An infinite chain with unequal bonds of GeSe, with a cell of 9.8 bohr and model ions

The chain runs along x with period a = 9.8 bohr, and each cell holds Ge at (0, 0, 0) and Se at (0.4, 0, 0), given as (x/a, y, z) with y and z in bohr. The atoms are clamped model ions, with Z = 4, r_c = 0.95 for Ge, and Z = 6, r_c = 0.85 for Se. They repel as point charges, and attract an electron by −Z[erf(2r/r_c + 2) + erf(2r/r_c − 2)]/2r. Electrons, N = 10 per cell, move in all of three-dimensional space with kinetic energy p²/2 and repulsion 1/r (atomic units). Bound the ground-state energy per cell, e, in the limit of long periodic supercells. Then do the same for a second geometry (zigzag chain), with N = 10. That chain runs along x with period a = 7.4 bohr, and each cell holds Ge at (0, 1.1, 0) and Se at (1/2, −1.1, 0), given as (x/a, y, z) with y and z in bohr.

Bounds are rounded outwards (lower ones down, upper ones up). Gaps, percentages and bounds on energy differences come from the printed numbers.

From below. Replace the repulsion by erf(r/s)/r with s = 1.6, which is smaller and has a positive Fourier transform. Its energy then lies above its tangent at any reference charge (Onsager). Neutralize each ion by Gaussian clouds ∝ exp(−r²/w²), with the charges Ge 2.2 (w = 1.9) + 1.8 (w = 2.6); Se 6 (w = 1.7). The electrons become independent, and a cloud of charge q adds q erf(r/√(w² + s²))/r to its ion's potential, which makes it short-ranged:

r | 0.5 | 1 | 2 | 3 | 4
Ge | 0.92 | −0.65 | −0.60 | −0.16 | −0.041
Se | 1.4 | −1.4 | −0.68 | −0.14 | −0.023

The constants per cell are −N/(s√π) = −3.526 for the electrons' self-energy, −9.605 for the clouds', and 0.576 from the leftover repulsions Σqq′ erfc(d/√(w² + w′² + s²))/d between sites at distance d. They come from these pairs, at unrounded d:

pair | d | number per cell | energy
Ge–Se | 3.920 | 1 | 0.531
Ge–Se | 5.880 | 1 | 0.045
others | – | – | 0.0003

Neumann walls can only lower the levels, so cut space at a centred tube of cross-section 11 × 11. Outside it the potential exceeds −0.0052, so nothing there lies below the Fermi level, −0.115. Each screened ion's potential is negative from the walls on, so adding its mirror images lowers the potential inside and makes it periodic. Those bands are certified with 3790 cosine and plane waves, where a Schur complement for the others costs 0.0038, and on 13 k-points, where concavity in k costs 0.0030. With both allowances they sum to at least −3.120, and the occupied ones, with all but the farthest waves' part of that complement, are:

band | parity | near k = 0 | sampled range | electrons | energy
1 | even in y, even in z | −0.662 | −0.662 to −0.660 | 2 | −1.321
2 | even in y, even in z | −0.345 | −0.379 to −0.345 | 2 | −0.726
3 | even in y, even in z | −0.214 | −0.214 to −0.115 | 2 | −0.336
4 | odd in y, even in z | −0.187 | −0.187 to −0.180 | 2 | −0.367
5 | even in y, odd in z | −0.187 | −0.187 to −0.180 | 2 | −0.367
The energies total −3.117. Concavity, the farthest waves and rounding take off another 0.003.

From above. Take Bloch orbitals that vanish on the walls (3251 waves, periodic parts frozen around each of 5 k-points). Confining the electric field to the tube can only raise its energy (Thomson), which bounds the electrostatics by an Ewald sum over mirror images, whose cores only repel. The freezing damps exchange at separation r by no more than a factor 1 − (r/26)², and what lies beyond is negative and dropped.

trial state | kinetic | ions and Hartree ≤ | exchange ≤ | e ≤ | time
unpolarized | 4.425 | −14.586 | −2.792 | −12.95 | 4 s

The lower bound depends on the clouds as follows, each with its own s. The sums list the three constants in the order above, and gaps are relative to the trial state's exchange energy.

clouds | s | constants + bands | e ≥ | gap to −12.95, over 2.792 | time
points (w = 0) | 2.4 | −2.351 − 12.224 + 0.130 − 2.871 | −17.32 | 157% | 10 s
Ge 4 (w = 2.2); Se 6 (w = 1.7) | 1.6 | −3.526 − 9.613 + 0.553 − 3.089 | −15.68 | 98% | 11 s
Ge 2.2 (w = 1.9) + 1.8 (w = 2.6); Se 6 (w = 1.7) | 1.6 | −3.526 − 9.605 + 0.576 − 3.120 | −15.68 | 98% | 10 s

At fixed clouds, s trades two losses, measured here in the best trial state: the dropped repulsion erfc(r/s)/r, mirror images included, and the energy of the density's fluctuations about its mean.

s | dropped repulsion | fluctuations | constants + bands | e ≥
0.72 | 0.238 | 5.25 | −7.836 − 10.917 + 0.369 − 0.770 | −19.16
1.1 | 0.556 | 2.75 | −5.129 − 10.412 + 0.437 − 1.397 | −16.51
1.6 | 1.16 | 1.44 | −3.526 − 9.605 + 0.576 − 3.120 | −15.68
2 | 1.75 | 0.941 | −2.821 − 8.925 + 0.730 − 4.925 | −15.95
2.4 | 2.40 | 0.652 | −2.351 − 8.266 + 0.920 − 6.851 | −16.55

The walls can also be moved in. The spreads are the electrons' uncertified rms y and z.

tube | potential outside ≥ | e ≥ (Neumann) | spread | e ≤ (Dirichlet) | spread
7 × 7 | −0.15 | −15.97 | some at the floor | −12.54 | 1.19, 1.19
9 × 9 | −0.029 | −15.72 | 1.36, 1.36 | −12.88 | 1.30, 1.30
11 × 11 | −0.0052 | −15.68 | 1.33, 1.33 | −12.95 | 1.35, 1.35

So −15.68 ≤ e ≤ −12.95, a gap of 0.273 per electron. Per cell it is 98% of the trial exchange energy and 21% of the upper bound's size. Narrowing the tube to 7 × 7 costs 0.29 below and 0.41 above, and there the proved floor outside, which is not sharp, limits the Fermi level. At s = 1.6 the two losses make up 42.5% and 52.7% of the gap, and the band sum's allowances 0.2%, which leaves 4.6% for the rest.

The second chain. With s = 1.6 and the clouds Ge 4 (w = 2.2); Se 6 (w = 1.7), the pair terms include 0.644 from 2 Ge–Se at 4.305, 0.006 from 1 Ge–Ge at 7.400 and 0.001 from 1 Se–Se at 7.400. In a tube of 13 × 11, the floor outside is −0.0041 and the bands fill to −0.114:

band | parity | near k = 0 | sampled range | electrons | energy
1 | even in z | −0.666 | −0.666 to −0.643 | 2 | −1.310
2 | even in z | −0.324 | −0.440 to −0.324 | 2 | −0.776
3 | even in z | −0.278 | −0.278 to −0.217 | 2 | −0.493
4 | odd in z | −0.199 | −0.199 to −0.167 | 2 | −0.368
5 | even in z | −0.139 | −0.141 to −0.114 | 2 | −0.254
The energies total −3.201. Concavity, the farthest waves and rounding take off another 0.005.

trial state | kinetic | ions and Hartree ≤ | exchange ≤ | e ≤ | time
unpolarized | 4.476 | −14.617 | −2.802 | −12.94 | 2 s

clouds | s | constants + bands | e ≥ | gap to −12.94, over 2.802 | time
points (w = 0) | 2.4 | −2.351 − 12.224 + 0.125 − 2.939 | −17.39 | 159% | 5 s
Ge 4 (w = 2.2); Se 6 (w = 1.7) | 1.6 | −3.526 − 9.613 + 0.651 − 3.206 | −15.70 | 99% | 5 s
Ge 2.2 (w = 2) + 1.8 (w = 2.5); Se 6 (w = 1.7) | 1.6 | −3.526 − 9.593 + 0.678 − 3.254 | −15.70 | 99% | 5 s

s | dropped repulsion | fluctuations | constants + bands | e ≥
0.72 | 0.243 | 5.24 | −7.836 − 10.920 + 0.382 − 0.785 | −19.16
1.1 | 0.572 | 2.75 | −5.129 − 10.418 + 0.469 − 1.424 | −16.51
1.6 | 1.20 | 1.44 | −3.526 − 9.613 + 0.651 − 3.206 | −15.70
2 | 1.84 | 0.946 | −2.821 − 8.935 + 0.856 − 5.099 | −16.00
2.4 | 2.54 | 0.660 | −2.351 − 8.276 + 1.113 − 7.153 | −16.67

tube | potential outside ≥ | e ≥ (Neumann) | spread | e ≤ (Dirichlet) | spread
9 × 7 | −0.14 | −15.92 | 1.80, 1.35 | −12.60 | 1.63, 1.19
11 × 9 | −0.026 | −15.73 | 1.75, 1.34 | −12.88 | 1.72, 1.29
13 × 11 | −0.0041 | −15.70 | 1.72, 1.31 | −12.94 | 1.76, 1.34

So −15.70 ≤ e ≤ −12.94, a gap of 0.276 per electron. Per formula unit, the second energy minus the first lies between −2.75 and 2.74, though the upper bounds alone differ by 0.01.